Temple's bound for HeH₈⁹⁺ as a centred square prism

Nucleus 1 (charge 2) is at (0,0,0); nuclei 2–5 (charge 1) are at height z = 2.4, 2.8 from the z axis, at azimuths 0°, 90°, 180° and 270°; nuclei 6–9 (charge 1) are at height z = −2.4, 2.8 from the z axis, at azimuths 0°, 90°, 180° and 270°. They are held fixed. An electron in ℝ³, at distances r₁, …, r₉ from them, has H = −½Δ − 2/r₁ − 1/r₂ − … − 1/r₉ in atomic units. We enclose its ground energy E from a trial function's mean ⟨H⟩ and variance σ².

Bounds are rounded outwards (lower ones down, upper ones up), and gaps come from the printed numbers. Each basis's ⟨H⟩ and Eckart's numerator are rounded up, and ρ and Eckart's denominator down.

The point group D₄h makes the sites within {2–9} equivalent. The distances, which the sums use unrounded, are
site | to 1 | to 2–9 | others' charge/distance, summed | ⟨H⟩ in its 1s orbital
1 | – | 3.69 (×8) | 2.17 | −4.17
2 | 3.69 | 3.96 (×2), 4.8, 5.6, 6.22 (×2), 7.38 | 1.89 | −2.39

The ground state has no node, so the group leaves it unchanged, and all trial functions below are invariant too. If ρ is at most the next level of that symmetry, then ⟨(H−E)(H−ρ)⟩ ≥ 0, so E ≥ ⟨H⟩ − σ²/(ρ − ⟨H⟩) once ⟨H⟩ < ρ. Birman–Schwinger with N Sturmian shells on each of the 9 sites and a bounded tail certifies these floors under the first three such levels:
N | lowest | second | third | time
2 | −10.9 | −8.01 | −6.73 | 30 ms
4 | −6.49 | −3.93 | −3.48 | 30 ms
6 | −4.99 | −2.97 | −2.69 | 50 ms
8 | −4.49 | −2.79 | −2.34 | 0.1 s
12 | −4.26 | −2.71 | −2.19 | 0.6 s
18 | −4.198 | −2.691 | −2.174 | 6.0 s
So take ρ = −2.7.

As a first trial function u, add up
3e^(−0.4r₁²) + 10e^(−2r₁²) + 7e^(−12r₁²).
With T = −½Δ and V = T − H, normalized u has ⟨T⟩ = 1.85, ⟨V⟩ = 5.99, ‖Tu‖² = 12.53, 2⟨Tu,Vu⟩ = 41.17 and ⟨V²⟩ = 49.24. So ⟨H⟩ is in [−4.15, −4.14] and σ² = ‖Hu‖² − ⟨H⟩² ≈ 12.53 − 41.17 + 49.24 − 17.19, from unrounded integrals, is at most 3.41, which gives E ≥ −4.15 − 3.41/1.44 ≥ −6.52.

Now give each site Gaussians with exponents 0.1×2.5ʲ, j = 0–31 for s, 1–10 for p, 1–6 for d and 2–4 for f, and keep their combinations of that symmetry; the interval integrals take 30 s. Temple uses the Ritz vector, and Lehmann's bound is Temple's maximized over the basis, which grows in j or in angular momentum, whichever gives the smaller σ². The split is the percentage of σ² within 0.06 of a site, from 0.06 to 0.6, and beyond 0.6 (uncertified).
basis | size | ⟨H⟩ | σ² ≤ | split | Temple | Lehmann | its gap/(−E)
s, j≤3 | 8 | −3.998 | 4.08 | 40/53/7 | −7.15 | −4.65 | 16%
s, j≤6 | 14 | −4.164 | 2.88 | 88/12/<1 | −6.14 | −4.53 | 8.8%
s, j≤10 | 22 | −4.169 | 0.571 | 99/1/<1 | −4.56 | −4.35 | 4.3%
s, j≤15 | 32 | −4.1693 | 0.0598 | 100/<1/<1 | −4.210 | −4.206 | 0.88%
s, j≤20 | 42 | −4.16932 | 0.00635 | 96/<1/4 | −4.1737 | −4.1736 | 0.10%
s, j≤25 | 52 | −4.169321 | 0.000890 | 69/2/29 | −4.16993 | −4.16991 | 0.014%
s, j≤31 | 64 | −4.169321 | 0.000320 | 14/6/80 | −4.16954 | −4.16952 | 0.0048%
sp, j≤31 | 84 | −4.169341 | 0.000257 | 16/4/80 | −4.16952 | −4.16951 | 0.0041%
spd, j≤31 | 108 | −4.1693897 | 0.000117 | 37/9/54 | −4.169470 | −4.169462 | 0.0017%
spdf, j≤31 | 120 | −4.1693929 | 9.51×10⁻⁵ | 45/10/45 | −4.169458 | −4.169453 | 0.0014%
In the last row Temple's bound is 9.51×10⁻⁵/1.47 ≈ 6.5×10⁻⁵ under ⟨H⟩, and beats the Sturmian floor −4.198.

Raising the top exponent from 954 to 93132 divides σ² by 9.5 and lifts Temple's bound by 0.35, while the unrounded ⟨H⟩ moves by 2×10⁻⁵. A missing cusp costs variance in proportion to (charge × ψ)² at the site. The best ψ has |ψ| = 1.6 at {1} and |ψ| = 0.0024 at {2–9}, which, counting every site, predicts shares of 100% and <1%; within 0.06 of the sites, the row s, j≤15 has 100% and <1%. In the row s, j≤3, Lehmann's vector cuts Temple's error, measured from −4.1693929, 6.2-fold although only 25% of it is the wanted state; 70% is the last row's second Ritz state, at −2.68.

Leaving out some of the 120 functions moves the two unrounded bounds as follows:
left out | ⟨H⟩ rises by | Lehmann falls by
j>10 | 2.3×10⁻⁵ | 0.12
exponents up to 0.25 | 0.0018 | 0.00064
p | 1.3×10⁻⁵ | 1.2×10⁻⁵
d | 4.3×10⁻⁵ | 4.8×10⁻⁵
f | 3.2×10⁻⁶ | 9.6×10⁻⁶
those on {1} | 1.1 | 0.31
those on {2–9} | 4.4×10⁻⁵ | 3.8×10⁻⁵

The second level's floor from N = 2, −8.01, is under E itself and can't serve as ρ. With ρ = −3.93 from N = 4, Temple's last gap would be 0.00040 in place of 6.5×10⁻⁵. Lehmann's method with two levels under ρ = −2.18 gives E ≥ −4.169437. Its floor for the second level of this symmetry, with the second Ritz value, puts that level in [−2.68284, −2.68236], which is [1.48655, 1.48708] above E. By Eckart's inequality, at most (⟨H⟩ − E)/(ρ − E) ≤ 4.5×10⁻⁵/1.46 ≤ 3.1×10⁻⁵ of the last Ritz vector's squared norm lies outside the true state. Altogether −4.169437 ≤ E ≤ −4.1693929.